Casimir bounds for Fe₇V as a sulfide-bridged trigonal prism with both ends capped

Sites 1, 2, 3, 4 are Fe³⁺ (s = 5/2); sites 5, 6, 7 are Fe²⁺ (s = 2); site 8 is V³⁺ (s = 1). H = Σ J Sᵢ·Sⱼ over 15 bonds (model values, cm⁻¹):
J = 300 on 1–2, 1–3, 1–4, 2–3, 2–4, 3–4
J = 200 on 5–8, 6–8, 7–8
J = 100 on 2–5, 3–6, 4–7, 5–6, 5–7, 6–7
Bound E₀, the lowest of its 486,000 energies, by splitting H into solvable pieces.

Bounds, including those in the coupled state's steps, are rounded outwards (lower ones down, upper ones up). Gaps, the slack and its shares come from the printed numbers.

If H is a sum of pieces, E₀ is at least the sum of their lowest eigenvalues. S(A) sums the spins on the sites A, so S(A)² = Σ s(s+1) + 2Σ Sᵢ·Sⱼ. Two such spins of sizes a and b, coupled to c (written a ⊗ b → c), have S(A)·S(B) = [c(c+1) − a(a+1) − b(b+1)]/2. Images are under the 6 symmetries generated by (3 4)(6 7) and (2 3)(5 6).

Minimizing each bond, E₀ ≥ −6×300×(5/2)×(5/2 + 1) − 3×100×2×(5/2 + 1) − 3×100×2×(2 + 1) − 3×200×1×(2 + 1) = −21450. That would need S₂·S(1,3,4,5) = −3×8.75 − 7 = −33.25, below its minimum −26.25.

A star is a site with some of its neighbours. A linear program shares the couplings among stars:
  100 S₂·S(1,3,4,5) ≥ −100×(5/2)×(19/2 + 1) = −2625; likewise S₃·S(1,2,4,6) and S₄·S(1,2,3,7)
  150 S₁·S(2,3,4) ≥ −150×(5/2)×(15/2 + 1) = −3187.5
  50 S₂·S(1,3,4) ≥ −50×(5/2)×(15/2 + 1) = −1062.5; likewise S₃·S(1,2,4) and S₄·S(1,2,3)
  50 S₅·S(6,7,8) ≥ −50×2×(5 + 1) = −600; likewise S₆·S(5,7,8) and S₇·S(5,6,8)
  150 S₈·S(5,6,7) ≥ −150×1×(6 + 1) = −1050
Pairs in several pieces get their full J: 150 + 100 + 50 = 300 on 1–2; 2×100 + 2×50 = 300 on 2–3; 2×50 = 100 on 5–6; 150 + 50 = 200 on 5–8 (and pairs equivalent by symmetry). So E₀ ≥ −3×2625 − 3187.5 − 3×1062.5 − 3×600 − 1050 = −17100. No weights do better: ⟨Sᵢ·Sⱼ⟩ = −85/12 on 1–2, 1–3, 1–4, 2–3, 2–4, 3–4; −5 on 2–5, 3–6, 4–7; −29/6 on 5–6, 5–7, 6–7; −7/3 on 5–8, 6–8, 7–8 obeys all such inequalities at this energy. But it makes S(1,2,3,4)² = 35 + 2×(−6×85/12) = −50, below its minimum 0.

Adding triangles and tetrahedra:
  150 S(1,2,3,4)² ≥ 0
  50 S(5,6,7,8)² ≥ 0
  100 S₅·S(2,8) ≥ −100×2×(7/2 + 1) = −900; likewise S₆·S(3,8) and S₇·S(4,8)
Pairs in several pieces get their full J: 2×100 = 200 on 5–8 (and pairs equivalent by symmetry). Subtract the squares' s(s+1) terms, 600×8.75 + 150×6 + 50×2 = 6250. So E₀ ≥ −3×900 − 6250 = −8950. Bicliques such as S(1,2)·S(3,4) gain nothing.

S(A)², S(B)² and S(A)·S(B) commute, so mixed pieces are solvable too, bonded or not:
  100 S₂·S(1,3,4,5) + 28 S(1,3,4,5)² is least at 5/2 ⊗ 7/2 → 1: 100×(−11.25) + 28×15.75 = −684 [3 images]
  −56 S₅·S(1,3,4) + 22 S(1,3,4)² is least at 2 ⊗ 5/2 → 9/2: −56×5 + 22×8.75 = −87.5 [3 images]
  200 S₈·S(5,6,7) + 50 S(5,6,7)² is least at 1 ⊗ 2 → 1: 200×(−3) + 50×6 = −300
Pairs in several pieces get their full J: 100 + 2×56 + 2×44 = 300 on 1–2; 56 − 56 = 0 on 1–5, 2–6; 2×100 + 56 + 44 = 300 on 2–3 (and pairs equivalent by symmetry). Subtract the squares' s(s+1) terms, 450×8.75 + 234×6 = 5341.5. So E₀ ≥ −3×684 − 3×87.5 − 300 − 5341.5 = −7956.

Any state's mean energy bounds E₀ from above. A collinear state with 3, 4, 5, 8 down frustrates 1–2, 3–4, 5–8, 6–7 and gives −4×1875 − 3×500 − 4×400 + 2×400 + 2×1875 = −6050. In a coupled state Sᵢ acts as gᵢS(A) (projection theorem), with g = 1 at first. Joining A to B adds the energy K times the product S(A)·S(B), where K = Σ J gᵢgⱼ over the bonds between them:
  Align S(2,3) to 5: g = 1/2, inner bonds 300×6.25 = 1875.
  Align S(5,6) to 4: g = 1/2, inner bonds 100×4 = 400.
  S(5,6) with S₈, 4 ⊗ 1 → 3: product (12 − 20 − 2)/2 = −5, K = 2×200×(1/2) = 200, energy −1000; g scales by (20 − 5)/12 = 5/4 and −1/4.
  S₄ with S(5,6,8), 5/2 ⊗ 3 → 11/2: product (35.75 − 8.75 − 12)/2 = 7.5, K = 0, energy 0; g scales by (8.75 + 7.5)/35.75 = 5/11 and 6/11.
  S(4,5,6,8) with S₇, 11/2 ⊗ 2 → 7/2: product (15.75 − 35.75 − 6)/2 = −13, K = 100×(5/11) + 2×100×(15/44) + 200×(−3/22) = 950/11, energy −12350/11; g scales by (35.75 − 13)/15.75 = 13/9 and −4/9.
  S₁ with S(4…8), 5/2 ⊗ 7/2 → 6: product (42 − 8.75 − 15.75)/2 = 8.75, K = 300×(65/99) = 6500/33, energy 56875/33; g scales by (8.75 + 8.75)/42 = 5/12 and 7/12.
  S(1,4…8) with S(2,3), 6 ⊗ 5 → 1: product (2 − 42 − 30)/2 = −35, K = 2×300×(5/12)×(1/2) + 2×300×(455/1188)×(1/2) + 2×100×(455/1584)×(1/2) > 268.623, energy < −9401.8.
So E₀ ≤ 1875 + 400 − 1000 − 12350/11 + 56875/33 − 9401.8 < −7526.0, with S = 1.

method | certified E₀ | relative gap to −7726.8
15 bonds | ≥ −21450.0 | 178%
+ 74 stars | ≥ −17100.0 | 121%
+ 10 triangles and tetrahedra | ≥ −8950.0 | 16%
+ 9 bicliques | ≥ −8950.0 | 16%
7 pieces as above | ≥ −7956.0 | 3.0%
best mixed pieces found (0.4 s) | ≥ −7950.1 | 2.9%
SDP, ⟨O†O⟩ ≥ 0 for O linear in the spins (9 moments, <0.1 s) | ≥ −8721.6 | 13%
SDP, O quadratic (100 moments, 0.2 s) | ≥ −7847.7 | 1.6%
collinear | ≤ −6050.0 | 22%
coupled | ≤ −7526.0 | 2.6%
matrix-product state (79 multiplets kept, S = 1, 3 s) | ≤ −7726.8 | 0

Uncertified ⟨Sᵢ·Sⱼ⟩, averaged over images, in the matrix-product state (coupled state in brackets): −2.82 (−2.95) on 1–2, −2.66 (−2.38) on 2–3, −5.58 (−5.32) on 2–5, −1.74 (−1.62) on 5–6, −1.01 (−1.08) on 5–8. The last split's slack, −7726.8 + 7956 = 229.2, divides among its pieces by how far their means in that state (from unrounded correlations) exceed their minima:
piece | mean | minimum | share with images
100 S₂·S(1,3,4,5) + 28 S(1,3,4,5)² | −655.5 | −684 | 37%
200 S₈·S(5,6,7) + 50 S(5,6,7)² | −226.5 | −300 | 32%
−56 S₅·S(1,3,4) + 22 S(1,3,4)² | −64 | −87.5 | 31%